Effective mass along ∇y from the ground state's density, in a face-centred orthorhombic lattice with space group F222

In the infinite continuum, H = −∇² + (∇²√ρ)/√ρ has ground state √ρ, where

ρ = 1 − 0.8 C₁ + 0.6 C₂
C₁ = cos x cos y cos z
C₂ = sin x sin y sin z

The coordinates are the phases of the reciprocal basis vectors, in which ∇² = ∂x² + 0.75∂y² + 1.25∂z². For small k along ∇y the lowest band is φ|k|². Bound φ = m/m*, which is also a mean-field condensate's superfluid fraction at this density.

Bounds are rounded outwards (lower ones down, upper ones up). Percentages come from the printed numbers.

For periodic u, the state √ρ exp(iκ(y + u)) has energy κ²J, where J = ⟨ρ|∇(y + u)|²⟩ is a mean over the cell. The best u is exact to order κ², so φ = min J/0.75. Subdividing the cell proves 0.19 ≤ ρ ≤ 1.81, so φ ≥ 0.19. By Cauchy–Schwarz, any conserved current also gives a lower bound. A uniform one gives φ ≥ 1/⟨1/ρ⟩ ≥ 0.85, and straight streamlines (Leggett) the mean of each line's harmonic mean, φ ≥ 0.86. At fixed y, ρ averages to 1, so no u(y) improves on φ ≤ 1.

Any u has a residual r = ∇·ρ∇(y + u), and correcting it would lower J by exactly ⟨r (−∇·ρ∇)⁻¹ r⟩. Replacing ρ there by its extremes puts the minimum between J − R/0.19 and J − R/1.81, where R = ⟨r (−∇²)⁻¹ r⟩. These eight waves are needed, with −∇²f = tf:

wave | t | mean square
f₁ = sin x cos y sin z | 3 | 1/8
f₂ = cos x sin y cos z | 3 | 1/8
f₃ = sin 2y | 3 | 1/2
f₄ = cos 2x sin 2y | 7 | 1/4
f₅ = sin 2y cos 2z | 8 | 1/4
f₆ = sin 2x sin 2z | 9 | 1/4
f₇ = sin 2x cos 2y sin 2z | 12 | 1/8
f₈ = cos 2x sin 2y cos 2z | 12 | 1/8

∇y·∇C₁ = −0.75 f₂ and ∇y·∇C₂ = 0.75 f₁. So u = 0 has r = 0.45 f₁ + 0.6 f₂ and R = 0.45²×(1/8)/3 + 0.6²×(1/8)/3 ≈ 0.02344, giving 0.835 ≤ φ ≤ 0.983, which gains nothing from below. Next vary u in f₁ and f₂.

−∇·(C₁∇f₁) = (9/16) f₆ + (3/4) f₇
−∇·(C₂∇f₁) = (3/16) f₃ − (7/16) f₄ − (1/2) f₅ + (3/4) f₈
−∇·(C₁∇f₂) = (3/16) f₃ + (7/16) f₄ + (1/2) f₅ + (3/4) f₈
−∇·(C₂∇f₂) = (9/16) f₆ − (3/4) f₇

With coefficients c₁ and c₂, J = 0.75 − 0.1125 c₁ − 0.15 c₂ + 0.375 c₁² + 0.375 c₂². Near its minimum, u = 0.15 f₁ + 0.2 f₂ has J ≈ 0.72656 and
r = 0.013125 f₃ + 0.109375 f₄ + 0.125 f₅ + 0.18 f₇ + 0.0525 f₈.
Then R ≈ 0.00131 (its largest parts being 37% from f₅, 33% from f₄ and 26% from f₇), so 0.9595 ≤ φ ≤ 0.9678. The best u has the symmetry of ∇y·∇ρ, and all such waves up to a cutoff give:

symmetrized waves in u | J/0.75 ≤ | φ ≥ | φ ≤ | width/(1 − φ) | time
3 with t ≤ 3 | 0.9688 | 0.9596 | 0.9678 | 25% | 0.8 ms
8 with t ≤ 9 | 0.9674 | 0.9642 | 0.9671 | 8.7% | 0.7 ms
19 with t ≤ 17 | 0.96679 | 0.96633 | 0.96674 | 1.2% | 0.8 ms
43 with t ≤ 29 | 0.966686 | 0.966642 | 0.966682 | 0.12% | 1 ms
95 with t ≤ 49 | 0.9666752 | 0.9666717 | 0.9666749 | 0.0096% | 2 ms
211 with t ≤ 84 | 0.96667427 | 0.96667415 | 0.96667426 | 0.00033% | 7 ms

So 1.03447463 ≤ m*/m ≤ 1.03447476. Second order in ρ − 1 gives 1 − 0.02344/0.75, which is provably too high, by about 6.2% of 1 − φ. Along ∇x, φ lies in [0.9553, 0.9554], so that direction is heavier. Along ∇z, φ lies in [0.9440, 0.9441], so that direction is heavier.

Changing the modulation gives:

ρ | second order | certified φ
1 − 0.4 C₁ + 0.3 C₂ | 0.9922 | [0.9920, 0.9921]
1 + 0.6 C₂ | 0.9888 | [0.9884, 0.9885]
1 − 0.8 C₁ | 0.9800 | [0.9789, 0.9790]